Testing the textbook uncertainty estimate for a cubic potential in three dimensions

(a) A particle in three dimensions has H = −∇² + V with V = 9r³ + r²/4 + r (ħ²/2m = 1). E₀ is its lowest energy. The kinetic energy here is at least (9/4)/⟨r²⟩. Let C be the minimum over s > 0 of F = 9/(4s²) + V(s). Prove or refute the claim E₀ ≥ C.
(b) As in (a), with V = 9r³ + r² + r.
(c) As in (a), with V = 9r³ + 9r² + r.

Bounds, including those on C, are rounded outwards (lower ones down, upper ones up). Gaps and percentages come from the rounded numbers as printed.

(a) The ground state has no node, so work among radial states. Here ∇²ψ = ψ″ + 2ψ′/r, with weight r².

Jensen's inequality would settle it if V were convex in r², but r is concave in it. Here F = 9s³ + s²/4 + s + 9/(4s²), and
  s²(F − 101/12) = 9s⁵ + s⁴/4 + s³ − 101s²/12 + 9/4 = (s − 2/3)²(9s³ + 49s²/4 + 40s/3 + 389/468) + (361/117)(s − 89/114)² ≥ 0
while F(2/3) = 8/3 + 1/9 + 2/3 + 81/16 = 1225/144 < 8.507. So C is at most that, and at least 101/12 > 8.416.

For real W(r), integrating ‖ψ′ + Wψ‖² by parts gives H = A†A + U, with A = d/dr + W and U = V + div W − W², where div W = W′ + 2W/r (it is enough to treat ψ that vanish near r = 0). As A†A ≥ 0, E₀ ≥ inf U, and a number lies under U if the difference can be written with no negative term. With W = kr + b + a/r, U = 9r³ + (1/4 − k²)r² + (1 − 2bk)r − 2ak − b² + 3k + (2b − 2ab)/r + (a − a²)/r², and inf U is largest near a = 0.0827, b = −0.423 and k = 3.72. For W = 4r − 2/3 + 1/(6r),
  div W = 12 − 4/(3r) + 1/(6r²) and W² = 16r² − 16r/3 + 16/9 − 2/(9r) + 1/(36r²)
  U = 9r³ − 63r²/4 + 19r/3 + 92/9 − 10/(9r) + 5/(36r²)
  r²(U − 6191/720) = 9r⁵ − 63r⁴/4 + 19r³/3 + 1169r²/720 − 10r/9 + 5/36 = (r − 5/6)²[9r(r − 1/4)² + (15/4)(r − 83/360)² + 23/34560] + 7r/216 ≥ 0
so E₀ ≥ 6191/720 > 8.598. That exceeds C, so the claim is true here.

Upper bound. The mean energy of any trial state is at least E₀. The state ψ = e^(−a²r²/2) has ⟨rⁿ⁺²⟩/⟨rⁿ⟩ = (n + 3)/(2a²) and ⟨r⟩ = 2/(√π·a), and kinetic energy 3a²/2. So ⟨H⟩ = 3a²/2 + 36/(√π·a³) + 3/(8a²) + 2/(√π·a), which has a minimum near a = 1.86, and a = 11/6 gives E₀ ≤ 121/24 + 7776/(1331√π) + 27/242 + 12/(11√π) < 9.065.

So 8.598 ≤ E₀ ≤ 9.065, a gap of 5.2% of the zero-point energy. Numerically (uncertified) E₀ ≈ 9.0394. On the same scale the lower bound misses it by 4.9%, and the upper by 0.28%. C ≈ 8.4902 lies below the numerical E₀ by 6.1% of that scale.

(b) Jensen's inequality would settle it if V were convex in r², but r is concave in it. Here F = 9s³ + s² + s + 9/(4s²), and
  s²(F − 44/5) = 9s⁵ + s⁴ + s³ − 44s²/5 + 9/4 = s(s − 2/3)²(9s² + 13s + 43/3) + (68/15)(s − 215/306)² + 199/16524 ≥ 0
while F(2/3) = 8/3 + 4/9 + 2/3 + 81/16 = 1273/144 < 8.841. So C is at most that, and at least 44/5 = 8.8.

With W = kr + b + a/r, U = 9r³ + (1 − k²)r² + (1 − 2bk)r − 2ak − b² + 3k + (2b − 2ab)/r + (a − a²)/r², and inf U is largest near a = 0.0769, b = −0.399 and k = 3.79. For W = 4r − 1/2 + 3/(32r),
  div W = 12 − 1/r + 3/(32r²) and W² = 16r² − 4r + 1 − 3/(32r) + 9/(1024r²)
  U = 9r³ − 15r² + 5r + 11 − 29/(32r) + 87/(1024r²)
  r²(U − 107/12) = 9r⁵ − 15r⁴ + 5r³ + 25r²/12 − 29r/32 + 87/1024 = (r − 1/6)²[9r(r − 5/6)² + 3(r − 11/12)² + 391/6000] + (121/1500)(r − 71/176)² ≥ 0
so E₀ ≥ 107/12 > 8.916. That exceeds C, so the claim is true here.

Upper bound. The state ψ = e^(−a²r²/2) has ⟨rⁿ⁺²⟩/⟨rⁿ⟩ = (n + 3)/(2a²) and ⟨r⟩ = 2/(√π·a), and kinetic energy 3a²/2. So ⟨H⟩ = 3a²/2 + 36/(√π·a³) + 3/(2a²) + 2/(√π·a), which has a minimum near a = 1.88, and a = 15/8 gives E₀ ≤ 675/128 + 2048/(375√π) + 32/75 + 16/(15√π) < 9.384.

So 8.916 ≤ E₀ ≤ 9.384, a gap of 5.0% of the zero-point energy. Numerically (uncertified) E₀ ≈ 9.3636. On the same scale the lower bound misses it by 4.8%, and the upper by 0.22%. C ≈ 8.8368 lies below the numerical E₀ by 5.6% of that scale.

(c) Jensen's inequality would settle it if V were convex in r², but r is concave in it. Here F = 9s³ + 9s² + s + 9/(4s²), and
  s²(F − 601/50) = 9s⁵ + 9s⁴ + s³ − 601s²/50 + 9/4 = (s − 3/5)²(9s³ + 99s²/5 + 538s/25 + 5633/1750) + (121/35)(s − 309/550)² ≥ 0
while F(3/5) = 243/125 + 81/25 + 3/5 + 25/4 = 6017/500 = 12.034. So C is at most that, and at least 601/50 = 12.02.

With W = kr + b + a/r, U = 9r³ + (9 − k²)r² + (1 − 2bk)r − 2ak − b² + 3k + (2b − 2ab)/r + (a − a²)/r², and inf U is largest near a = 0.0419, b = −0.242 and k = 4.57. For W = 55r/12 − 1/4 + 1/(20r),
  div W = 55/4 − 1/(2r) + 1/(20r²) and W² = 3025r²/144 − 55r/24 + 25/48 − 1/(40r) + 1/(400r²)
  U = 9r³ − 1729r²/144 + 79r/24 + 635/48 − 19/(40r) + 19/(400r²)
  r²(U − 97/8) = 9r⁵ − 1729r⁴/144 + 79r³/24 + 53r²/48 − 19r/40 + 19/400 = (r − 2/3)²[(r − 1/6)²(9r + 431/144) + 13r/432 + 25/5184] + (1/16)(r − 1/3)² + 7r/2430 + 71/48600 ≥ 0
so E₀ ≥ 97/8 = 12.125. That exceeds C, so the claim is true here.

Upper bound. The state ψ = e^(−a²r²/2) has ⟨rⁿ⁺²⟩/⟨rⁿ⟩ = (n + 3)/(2a²) and ⟨r⟩ = 2/(√π·a), and kinetic energy 3a²/2. So ⟨H⟩ = 3a²/2 + 36/(√π·a³) + 27/(2a²) + 2/(√π·a), which has a minimum near a = 2.10, and a = 17/8 gives E₀ ≤ 867/128 + 18432/(4913√π) + 864/289 + 16/(17√π) < 12.411.

So 12.125 ≤ E₀ ≤ 12.411, a gap of 2.3% of the zero-point energy. Numerically (uncertified) E₀ ≈ 12.3986. On the same scale the lower bound misses it by 2.2%, and the upper by 0.10%. C ≈ 12.0325 lies below the numerical E₀ by 3.0% of that scale.